A one-dimensional cluster ABCD with contact forces

The real line holds one particle A of mass 3, one particle B of mass 5, one particle C of mass 3 and a fixed centre D. H = Σpᵢ²/2mᵢ + Σgᵢⱼδ(xᵢ − xⱼ) over six pairs (ħ = 1), where g(AB) = −1, g(AC) = −3, g(AD) = 1, g(BC) = 1, g(BD) = −3 and g(CD) = −2. Is ABCD stable, and where is the bottom E of its spectrum?

Decimal bounds, including those on the margin of stability, are rounded outwards (lower ones down, upper ones up). Percentages come from the printed bounds.

A pair of reduced mass μ has the cusp exp(−κ|x|), with κ = −μg: κ(AB) = 1 × 15/8 = 15/8, κ(AC) = 3 × 3/2 = 9/2, κ(AD) = −1 × 3 = −3, κ(BC) = −1 × 15/8 = −15/8, κ(BD) = 3 × 5 = 15 and κ(CD) = 2 × 3 = 6. So AB is bound at −½ × 15/8 × 1 = −15/16, AC is bound at −½ × 9/2 × 3 = −27/4, BD is bound at −½ × 15 × 3 = −45/2 and CD is bound at −½ × 6 × 2 = −6.

Share each particle's kinetic energy equally among its attractive pairs (two for A, two for B, two for C), which then have reduced masses μ(AB) = 15/4, μ(AC) = 3, μ(BD) = 10 and μ(CD) = 6. Dropping the AD and BC repulsion leaves E ≥ −Σμg²/2 = −579/8 = −72.3750.

Barta: E is at least the least Hψ/ψ of any positive ψ. The product ψ of the six cusps cancels every δ, and decays in each gap at the rate a = Σκ of the pairs spanning it. With vᵢ = −∂ᵢ ln ψ/mᵢ, the twelve orderings up to reflection have
ordering | a | v | Hψ/ψ = −Σ½mv² | probability
ABCD | 27/8, 117/8, 18 | −9/8, −9/4, −9/8, 0 | −1053/64 | 0.0481
ABDC | 27/8, 117/8, 69/8 | −9/8, −9/4, 0, 23/8 | −1725/64 | 0.1004
ACBD | 27/8, 3, 18 | −9/8, 1/8, −3, 0 | −1563/64 | 0.2345
ACDB | 27/8, 3, 15 | −9/8, 1/8, 0, 3 | −1563/64 | 0.2814
ADBC | 27/8, 219/8, 69/8 | −9/8, 0, 15/4, 23/8 | −3165/64 | 0.0536
ADCB | 27/8, 219/8, 15 | −9/8, 0, 33/8, 3 | −3195/64 | 0.0308
BACD | 15, 117/8, 18 | −3, 1/8, −9/8, 0 | −1563/64 | 0.0108
BADC | 15, 117/8, 69/8 | −3, 1/8, 0, 23/8 | −2235/64 | 0.0226
BCAD | 15, 219/8, 18 | −3, −33/8, 25/8, 0 | −4011/64 | 0.0058
BDAC | 15, 3, 69/8 | −3, 0, −15/8, 23/8 | −2571/64 | 0.1101
CABD | 69/8, 3, 18 | −23/8, 15/8, −3, 0 | −2571/64 | 0.0918
CBAD | 69/8, 219/8, 18 | −23/8, −15/4, 25/8, 0 | −3981/64 | 0.0101
The least value, in BCAD, proves E ≥ −4011/64 ≥ −62.6719. The probabilities go as 1/Πa, and averaging with their unrounded values gives E ≤ −30.4393.

The v need not be a gradient. Squaring ∂ᵢ + mᵢvᵢ proves E ≥ −max Σ½mv² whenever the separation speeds of two neighbours, before and after their exchange, add up to at least −2g: 2 for AB, 6 for AC, −2 for AD, −2 for BC, 6 for BD and 4 for CD. The centre D keeps v = 0. The optimum rounds to this, with v reversed and negated in mirror images.
ordering | v | Σ½mv²
ABCD | −2.61, −2.8, −1.56, 0 | 33.46855
ABDC | −1.54, −2.9, 0, 2.44 | 33.5128
ACBD | −2.72, 0.26, −2.98, 0 | 33.4
ACDB | −2.62, −0.48, 0, 3.02 | 33.4432
ADBC | −1, 0, 3.1, 2.29 | 33.39115
ADCB | −0.9, 0, 3.52, 2.33 | 33.37285
BACD | −3.45, −1.26, −0.98, 0 | 33.57825
BADC | −2.77, 0.59, 0, 3.02 | 33.385
BCAD | −1.88, −2.82, 2.9, 0 | 33.3796
BDAC | −2.93, 0, −1.41, 2.45 | 33.44815
CABD | −2.52, 0.5, −3.07, 0 | 33.46285
CBAD | −1.51, −2.57, 3, 0 | 33.4324
In BDAC, for instance, BD has 2.93 + 3.07 = 6 with DBAC, DA has −1.41 − 0.59 = −2 with BADC and AC has 3.86 + 2.14 = 6 with BDCA. Hence E ≥ −33.57825.

For an upper bound, let the rate in a gap depend freely on the two groups that it separates: a = 5.6 for A–BCD, 15.1 for B–ACD, 7.8 for C–ABD, 20.1 for D–ABC, 17.4 for AB–CD, 5.2 for AC–BD and 25.2 for AD–BC.
ordering | probability, rounded to sum to 1 | v | Σ½mv² | contacts Σga
ABCD | 0.0460 | −28/15, −2.36, −0.9, 0 | 20.37 | −5.6 + 17.4 − 40.2 = −28.4
ABDC | 0.1185 | −28/15, −2.36, 0, 2.6 | 29.29 | −5.6 − 52.2 − 15.6 = −73.4
ACBD | 0.1538 | −28/15, 2/15, −2.98, 0 | 27.45 | −16.8 + 5.2 − 60.3 = −71.9
ACDB | 0.2047 | −28/15, 2/15, 0, 3.02 | 28.05 | −16.8 − 10.4 − 45.3 = −72.5
ADBC | 0.0818 | −28/15, 0, 3.48, 2.6 | 45.64 | 5.6 − 75.6 + 7.8 = −62.2
ADCB | 0.0423 | −28/15, 0, 101/30, 3.02 | 45.03 | 5.6 − 50.4 + 15.1 = −29.7
BACD | 0.0170 | −3.02, −23/30, −0.9, 0 | 24.90 | −15.1 − 52.2 − 40.2 = −107.5
BADC | 0.0439 | −3.02, −23/30, 0, 2.6 | 33.82 | −15.1 + 17.4 − 15.6 = −13.3
BCAD | 0.0118 | −3.02, −101/30, 1.7, 0 | 44.14 | 15.1 − 75.6 + 20.1 = −40.4
BDAC | 0.1470 | −3.02, 0, −13/15, 2.6 | 34.07 | −45.3 + 5.2 − 23.4 = −63.5
CABD | 0.1104 | −2.6, 13/15, −2.98, 0 | 33.47 | −23.4 − 5.2 − 60.3 = −88.9
CBAD | 0.0228 | −2.6, −3.48, 1.7, 0 | 44.75 | 7.8 − 25.2 + 20.1 = 2.7
The unrounded entries give E ≤ −32.0669, and sums of 3, 8 and 24 such functions give −32.2750, −32.4299 and −32.5021 (1.2 s).

Against E ≤ −32.5021, relative gaps are 123% for shared kinetic energy, 93% for Barta and 2.9% for the unrounded v, whose bound is −33.4394 (30 ms). Dropping the AD repulsion lowers that to −36.570. Dropping the BC repulsion lowers that to −37.640. Uncertified, the optimum's multipliers (and the trial state) give probability 0.156 (0.192) to ACDB, 0.166 (0.145) to BDAC and 0.105 (0.132) to ACBD, the trial state's three likeliest orderings, while ⟨δ⟩ is 3.13 (3.03) for AB, 4.85 (4.64) for AC, 2.05 (2.73) for AD, 3.44 (3.33) for BC, 14.52 (14.73) for BD and 5.56 (4.96) for CD.

The same bound on the fragments gives thresholds of −117/4 for AC + BD, at least −25.0237 for A + BCD, at least −22.6045 for C + ABD, at least −13.3380 for B + ACD, at least −7.1392 for D + ABC, −111/16 for AB + CD and 0 for AD + BC. So ABCD is stable, by at least 3.2521 and at most 4.1894, against AC + BD.